A one-dimensional cluster A₂B₂ with contact forces

The real line holds two bosons A of mass 5 and two bosons B of mass 3. H = Σpᵢ²/2mᵢ + Σgᵢⱼδ(xᵢ − xⱼ) over six pairs (ħ = 1), where g(AA) = 1, g(AB) = −2 and g(BB) = −1. Is A₂B₂ stable, and where is the bottom E of its spectrum?

Decimal bounds, including those on the margin of stability, are rounded outwards (lower ones down, upper ones up). Percentages come from the printed bounds.

A pair of reduced mass μ has the cusp exp(−κ|x|), with κ = −μg: κ(AA) = −1 × 5/2 = −5/2, κ(AB) = 2 × 15/8 = 15/4 and κ(BB) = 1 × 3/2 = 3/2. So AB is bound at −½ × 15/4 × 2 = −15/4 and B₂ is bound at −½ × 3/2 × 1 = −3/4.

Hall–Post: the internal kinetic energy is the sum of the pairs' relative ones with weights (mᵢ + mⱼ)/16, and each weight divides that pair's energy. Dropping the AA repulsion leaves E ≥ −4 × (15/4)/(1/2) − (3/4)/(3/8) = −32.

Barta: E is at least the least Hψ/ψ of any positive ψ. The product ψ of the six cusps cancels every δ, and decays in each gap at the rate a = Σκ of the pairs spanning it. With vᵢ = −∂ᵢ ln ψ/mᵢ, the four orderings up to reflection have
ordering | a | v | Hψ/ψ = −Σ½mv² | probability
AABB | 5, 15, 9 | −1, −2, 2, 3 | −5/2 − 10 − 6 − 27/2 = −32 | 39/235
ABAB | 5, 13/2, 9 | −1, −1/2, −1/2, 3 | −5/2 − 3/8 − 5/8 − 27/2 = −17 | 18/47
ABBA | 5, 13/2, 5 | −1, −1/2, 1/2, 1 | −5/2 − 3/8 − 3/8 − 5/2 = −23/4 | 81/235
BAAB | 9, 13/2, 9 | −3, 1/2, −1/2, 3 | −27/2 − 5/8 − 5/8 − 27/2 = −113/4 | 5/47
The least value, in AABB, proves E ≥ −32. The probabilities go as 1/Πa, halved for ABBA and BAAB with no separate mirror image, and averaging gives E ≤ −790/47 ≤ −16.8085.

The v need not be a gradient. Squaring ∂ᵢ + mᵢvᵢ proves E ≥ −max Σ½mv² whenever the separation speeds of two neighbours, before and after their exchange, add up to at least −2g: −2 for AA, 4 for AB and 2 for BB. The optimum rounds to this, with v reversed and negated in mirror images.
ordering | v | Σ½mv²
AABB | −0.66, −1.66, 1.42, 2.42 | 19.7872
ABAB | −1.64, −0.62, 0.3, 2.85 | 19.70935
ABBA | −1.95, −0.5, 0.5, 1.95 | 19.7625
BAAB | −2.48, 0.5, −0.5, 2.48 | 19.7012
In ABAB, for instance, AB has 1.02 + 2.98 = 4 with BAAB, BA has 0.92 + 3.08 = 4 with AABB and AB has 2.55 + 1.45 = 4 with ABBA. Hence E ≥ −19.7872.

For an upper bound, let the rate in a gap depend freely on the two groups that it separates: a = 7 for A–AB₂, 8.3 for B–A₂B, 13.7 for A₂–B₂ and 8.4 for AB–AB.
ordering | probability | v | Σ½mv² | contacts Σga
AABB | 0.2333 | −1.4, −1.34, 1.8, 83/30 | 25.73 | 7 − 27.4 − 8.3 = −28.7
ABAB | 0.3806 | −1.4, −7/15, 0.02, 83/30 | 16.71 | −14 − 16.8 − 16.6 = −47.4
ABBA | 0.2256 | −1.4, −7/15, 7/15, 1.4 | 10.45 | −14 − 8.4 − 14 = −36.4
BAAB | 0.1605 | −83/30, −0.02, 0.02, 83/30 | 22.97 | −16.6 + 8.4 − 16.6 = −24.8
The unrounded entries give E ≤ −18.5211, and sums of 3, 8 and 24 such functions, with identical particles told apart and then symmetrized, give −18.7775, −18.8907 and −18.9218 (1.4 s).

Against E ≤ −18.9218, relative gaps are 69% for Hall–Post, 69% for Barta and 4.3% for the unrounded v, whose bound is −19.7396 (10 ms). Dropping the AA repulsion lowers that to −22.501. Uncertified, the optimum's multipliers (and the trial state) give probability 0.349 (0.385) to ABAB, 0.305 (0.258) to AABB and 0.153 (0.194) to ABBA, the trial state's three likeliest orderings, while ⟨δ⟩ is 1.95 (2.71) for AA, 4.69 (4.58) for AB and 3.94 (3.87) for BB.

The same bound on the fragments gives thresholds of at least −10.3031 for A + AB₂, −15/2 for AB + AB, at least −7.3069 for B + A₂B and −3/4 for A₂ + B₂. So A₂B₂ is stable, by at least 8.6187, or about 46% of |E|.